He₂³⁺ at a bond length of 15, lowest δu state: a moment bootstrap for the energy, and which identities to add

An electron moves around two fixed nuclei on the z axis: A, of charge 2, at z = −7.5, and B, of charge 2, at z = 7.5. Its distances are a from A and b from B. E is the lowest level with angular momentum 2 about the z axis that is odd in z. In atomic units, without the constant Coulomb energy between A and B,
  H = −∇²/2 + V, with V = −2/a − 2/b.
A large variational calculation gives E ≈ −0.351566 (computed), and the continuum for this symmetry starts at 0. The task is to prove a lower bound without a basis set.

Use the prolate spheroidal coordinates λ = (a + b)/15 and μ = (a − b)/15, and let p = λ² − μ², so that λ ≥ 1, −1 ≤ μ ≤ 1 and V = −8λ/(15p). The lowest state is unique and has no nodes beyond those that its symmetry forces, so it is χ times a function of λ and μ that is even in μ, where χ = (x + iy)²z. As ∇²χ = 0, ∇²(χf) = χΔf, where Δf = ∇²f + 2∇χ·∇f/χ. Then
  |∇λ|² = 4(λ² − 1)/(225p), |∇μ|² = 4(1 − μ²)/(225p), ∇λ·∇μ = 0, Δλ = 32λ/(225p) − 8/(225λp), Δμ = 8/(225μp) − 32μ/(225p).

Let ψ be the lowest state, ⟨X⟩ the mean of X with weight |ψ|², and g = ∇ ln(ψ/χ). For any function f, ⟨f(H − E)⟩ = 0, which after integrating by parts reads
  ⟨f|g|²/2 + f(V − E) − Δf/4⟩ = 0.
For any vector field Y, integrating by parts gives
  ⟨Y·g + div Y/2⟩ = 0,
where div includes the weight |χ|², so that div(h∇v) = ∇h·∇v + hΔv. Here Y and ∇f must stay bounded near the charges, have no jumps, and grow at most like a power, so that no boundary term is left. The bootstrap keeps a few of these identities, forgets that they come from a wave function, and allows any probability distribution of the configuration and of g that satisfies them. The bound is the lowest energy of any allowed distribution. An identity that this distribution already satisfies can't improve it alone. One that it violates may not either, if other distributions tie with it. To prove a bound, add the identities with multipliers, so that f and Y become sums. Completing the square in g gives
  ⟨f(V − E) − Δf/4 + div Y/2 − |Y|²/(2f)⟩ ≤ 0, provided that f ≥ 0.
So if the function in these brackets is nowhere negative with E₀ in place of E, then (E − E₀)⟨f⟩ ≥ 0, and E ≥ E₀. “Proved” means that this was verified rigorously for all configurations by Bernstein subdivision. Proved bounds are rounded down, and the gaps and their percentages come from the bounds and E as printed. Limits are for ε → 0⁺, and a vanishing probability can still add to a mean that is large there. The distributions are rounded, so they meet even the kept identities only to within about 3% of their terms.

Each round scans a list of 16 simple identities for single additions, taking each f with its matching Y. It also looks for groups, by adding all the identities up to some degree and, if they gain, dropping the least useful in turn. It sets aside additions that gain too little, are numerically doubtful, or would bring more than 6 new identities or 17 in all. Of the rest it keeps the one with the largest estimate of ln(old gap/new gap)/(n + 1), even if another has a better bound. Here n is the number of identities added, and the gap is to the computed E. Any other additions shown are picked afterwards, and only if their bounds are worse and don't nearly tie. The tests on the distributions also come afterwards, and play no part in the choice.

Start with (1) and (2):
  (1) f = 1: ⟨|g|²⟩/2 − 8⟨λ/p⟩/15 − E = 0.
  (2) Y = ∇λ: ⟨∇λ·g⟩ + 16⟨λ/p⟩/225 − 4⟨1/(λp)⟩/225 = 0.
With f = 1 and Y = 10∇λ, E ≥ −0.89 is proved, which leaves a gap of 0.54 to the computed E.
The allowed distribution with the lowest energy is about this one (computed), which no wave function has:
  probability 1 at λ = 1/ε + 1, μ = 0 (far away, in the midplane), with g = −10∇λ
  probability 6.7ε at λ = 1 + ε, μ = 1 (at B), with g = −10∇λ

Round 1. Some of the candidate identities, tested on this distribution with E = −0.89:
  (3) f = λμ²: ⟨λμ²|g|²⟩/2 − 2⟨λ/p⟩/75 + 2⟨μ²/(λp)⟩/225 + 2⟨λμ²/p⟩/45 − 8⟨λ²μ²/p⟩/15 − E⟨λμ²⟩ = 0.
    Here the left side is 0 − 0.09 + 0.03 + 0.15 − 1.79 + 0 ≈ −1.70.
  (4) Y = λμ²∇λ: ⟨λμ²∇λ·g⟩ + 2⟨λ²μ²/p⟩/25 − 2⟨μ²/p⟩/75 = 0.
    Here the left side is 0 + 0.268 − 0.089 ≈ 0.179.
  (5) Y = μ∇μ: ⟨μ∇μ·g⟩ + 2⟨1/p⟩/75 − 2⟨μ²/p⟩/25 = 0.
    Here the left side is 0 + 0.089 − 0.268 ≈ −0.179.
  (6) Y = λμ∇μ: ⟨λμ∇μ·g⟩ + 2⟨λ/p⟩/75 − 2⟨λμ²/p⟩/25 = 0.
    Here the left side is 0 + 0.089 − 0.268 ≈ −0.179.
  (7) f = λ: ⟨λ|g|²⟩/2 + 2⟨1/(λp)⟩/225 − 8⟨λ/p⟩/225 − 8⟨λ²/p⟩/15 − E⟨λ⟩ = 0.
    Here the left side tends to +∞.
  (8) Y = λ∇λ: ⟨λ∇λ·g⟩ + 2⟨λ²/p⟩/25 − 2⟨1/p⟩/75 = 0.
    Here the left side tends to −∞.
Adding identities to those kept so far would give (computed):
  (3) and (4): E ≥ −0.81
  (5): E ≥ −0.36
  (6): E ≥ −0.38
  (7) and (8): E ≥ −0.74
Keep (5). With f = 1 and Y = 6.293∇λ − 4.3μ∇μ, E ≥ −0.3642 is proved, which leaves a gap of 0.013.
The allowed distribution with the lowest energy is about this one (computed), which no wave function has:
  probability 0.6 at λ = 3.04, μ = 0.76 (17 from B), with g = −6.29∇λ + 3.27∇μ
  probability 0.4 at λ = 1, μ = 0.75 (between A and B, 1.9 from B), with g = −6.29∇λ + 3.23∇μ

Round 2. Some of the candidate identities, tested on this distribution with E = −0.3642:
  (6) as above.
    Here the left side is 0.0212 + 0.0300 − 0.0509 ≈ 0.0003.
  (7) as above.
    Here the left side is 0.656 + 0.008 − 0.040 − 0.829 + 0.810 ≈ 0.605.
Adding identities to those kept so far would give (computed):
  (6): no gain (meaning under about 1% of what is left to gain)
  (7): E ≥ −0.3583
Keep (7). With f = 1 + 0.04λ and Y = 6.62∇λ − 4.4μ∇μ, E ≥ −0.3584 is proved, which leaves a gap of 0.0068.
The allowed distribution with the lowest energy is about this one (computed), which no wave function has:
  probability 0.89 at λ = 1.407, μ = 0.75 (4.9 from B), with g = −6.27∇λ + 3.12∇μ
  probability 0.11 at λ = 1, μ = 0.74 (between A and B, 2.0 from B), with g = −6.37∇λ + 3.13∇μ

Round 3. Some of the candidate identities, tested on this distribution with E = −0.3584:
  (9) Y = μ²∇λ: ⟨μ²∇λ·g⟩ + 16⟨λμ²/p⟩/225 − 4⟨μ²/(λp)⟩/225 = 0.
    Here the left side is −0.0386 + 0.0448 − 0.0068 ≈ −0.0006.
  (4) as above.
    Here the left side is −0.0543 + 0.0666 − 0.0130 ≈ −0.0007.
  (10) f = μ²: ⟨μ²|g|²⟩/2 − 2⟨1/p⟩/75 + 2⟨μ²/p⟩/25 − 8⟨λμ²/p⟩/15 − E⟨μ²⟩ = 0.
    Here the left side is 0.140 − 0.023 + 0.039 − 0.336 + 0.201 ≈ 0.021.
  (8) as above.
    Here the left side is −0.096 + 0.119 − 0.023 ≈ 0.000.
  (11) f = λ²: ⟨λ²|g|²⟩/2 + 2⟨1/p⟩/75 − 2⟨λ²/p⟩/25 − 8⟨λ³/p⟩/15 − E⟨λ²⟩ = 0.
    Here the left side is 0.48 + 0.02 − 0.12 − 1.06 + 0.67 ≈ −0.01.
  (12) Y = λ²∇λ: ⟨λ²∇λ·g⟩ + 4⟨λ³/p⟩/45 − 8⟨λ/p⟩/225 = 0.
    Here the left side is −0.136 + 0.177 − 0.040 ≈ 0.001.
  (6) as above.
    Here the left side is 0.0206 + 0.0300 − 0.0504 ≈ 0.0002.
Adding identities to those kept so far would give (computed):
  (4): no gain
  (8): no gain
  (11) and (12): no gain
  (6): no gain
  (9) and (10): E ≥ −0.3531
Keep (9) and (10). Leaving one of them out would give, for example (computed):
  (9) alone: no gain
  (10) alone: E ≥ −0.3572
With f = 1 + 0.05λ + 0.45μ² and Y = (6.676 + 2.7μ²)∇λ − 5.2μ∇μ, E ≥ −0.35312 is proved, which leaves a gap of 0.0016.
The allowed distribution with the lowest energy is about this one (computed), which no wave function has:
  probability 0.8 at λ = 1.406, μ = 0.67 (5.5 from B), with g = −6.2∇λ + 2.74∇μ
  probability 0.11 at λ = 1, μ = 0.68 (between A and B, 2.4 from B), with g = −6.3∇λ + 2.81∇μ
  probability 0.09 at λ = 1.435, μ = 1 (on the axis, 3.3 from B), with g = −6.16∇λ + 3.42∇μ
  probability 0.069ε at λ = 1 + ε, μ = 1 (at B), with g = −6.25∇λ + 3.47∇μ

Round 4. Some of the candidate identities, tested on this distribution with E = −0.35312:
  (8) as above.
    Here the left side is −0.093 + 0.116 − 0.023 ≈ 0.000.
  (13) Y = μ⁴∇λ: ⟨μ⁴∇λ·g⟩ + 16⟨λμ⁴/p⟩/225 − 4⟨μ⁴/(λp)⟩/225 = 0.
    Here the left side is −0.0212 + 0.0248 − 0.0038 ≈ −0.0002.
  (14) f = μ⁴: ⟨μ⁴|g|²⟩/2 − 4⟨μ²/p⟩/45 + 44⟨μ⁴/p⟩/225 − 8⟨λμ⁴/p⟩/15 − E⟨μ⁴⟩ = 0.
    Here the left side is 0.071 − 0.040 + 0.053 − 0.186 + 0.097 ≈ −0.005.
  (6) as above.
    Here the left side is 0.0170 + 0.0293 − 0.0465 ≈ −0.0002.
Adding identities to those kept so far would give (computed):
  (8): no gain
  (6): no gain
  (13) and (14): E ≥ −0.35241
Keep (13) and (14). Leaving one of them out would give, for example (computed):
  (13) alone: no gain
  (14) alone: E ≥ −0.35301
With f = 1 + 0.05λ + 0.618μ² − 0.17μ⁴ and Y = (6.651 + 3.8μ² − 1.1μ⁴)∇λ − 5.397μ∇μ, E ≥ −0.35244 is proved, which leaves a gap of 0.00087.
The allowed distribution with the lowest energy is left out, because once rounded it would make an addition that gains look useless.

Round 5. Some of the candidate identities:
  (15) f = λ³: ⟨λ³|g|²⟩/2 + 4⟨λ/p⟩/75 − 2⟨λ³/p⟩/15 − 8⟨λ⁴/p⟩/15 − E⟨λ³⟩ = 0.
  (16) Y = λ³∇λ: ⟨λ³∇λ·g⟩ + 22⟨λ⁴/p⟩/225 − 2⟨λ²/p⟩/45 = 0.
Adding identities to those kept so far would give (computed):
  (11) and (12): E ≥ −0.35240
  (6): no gain
  (15) and (16): no gain
  (8): E ≥ −0.35240
  (11) and (15): E ≥ −0.35191
Keep (11) and (15). Leaving one of them out would give, for example (computed):
  (11) alone: no gain
  (15) alone: no gain
With f = 1 + 0.591λ − 0.32λ² + 0.785μ² + 0.06λ³ − 0.22μ⁴ and Y = (8.49 + 4.8μ² − 1.4μ⁴)∇λ − 6.873μ∇μ, E ≥ −0.35192 is proved, which leaves a gap of 0.00035.
The allowed distribution with the lowest energy is left out, because once rounded it would make an addition that gains look useless.

Round 6. Adding identities to those kept so far would give (computed):
  (16): E ≥ −0.35189
  (6): E ≥ −0.35184
Keep (6). With f = 1 + 0.5735λ − 0.315λ² + 0.777μ² + 0.06λ³ − 0.22μ⁴ and Y = (8.3395 + 4.8μ² − 1.3μ⁴)∇λ + (−6.314μ − 0.37λμ)∇μ, E ≥ −0.35186 is proved, which leaves a gap of 0.00029.
One more round was tried, but did not end in a better proved bound.

With 11 identities, the gap is 0.055% of the first one, and 0.084% of the binding energy.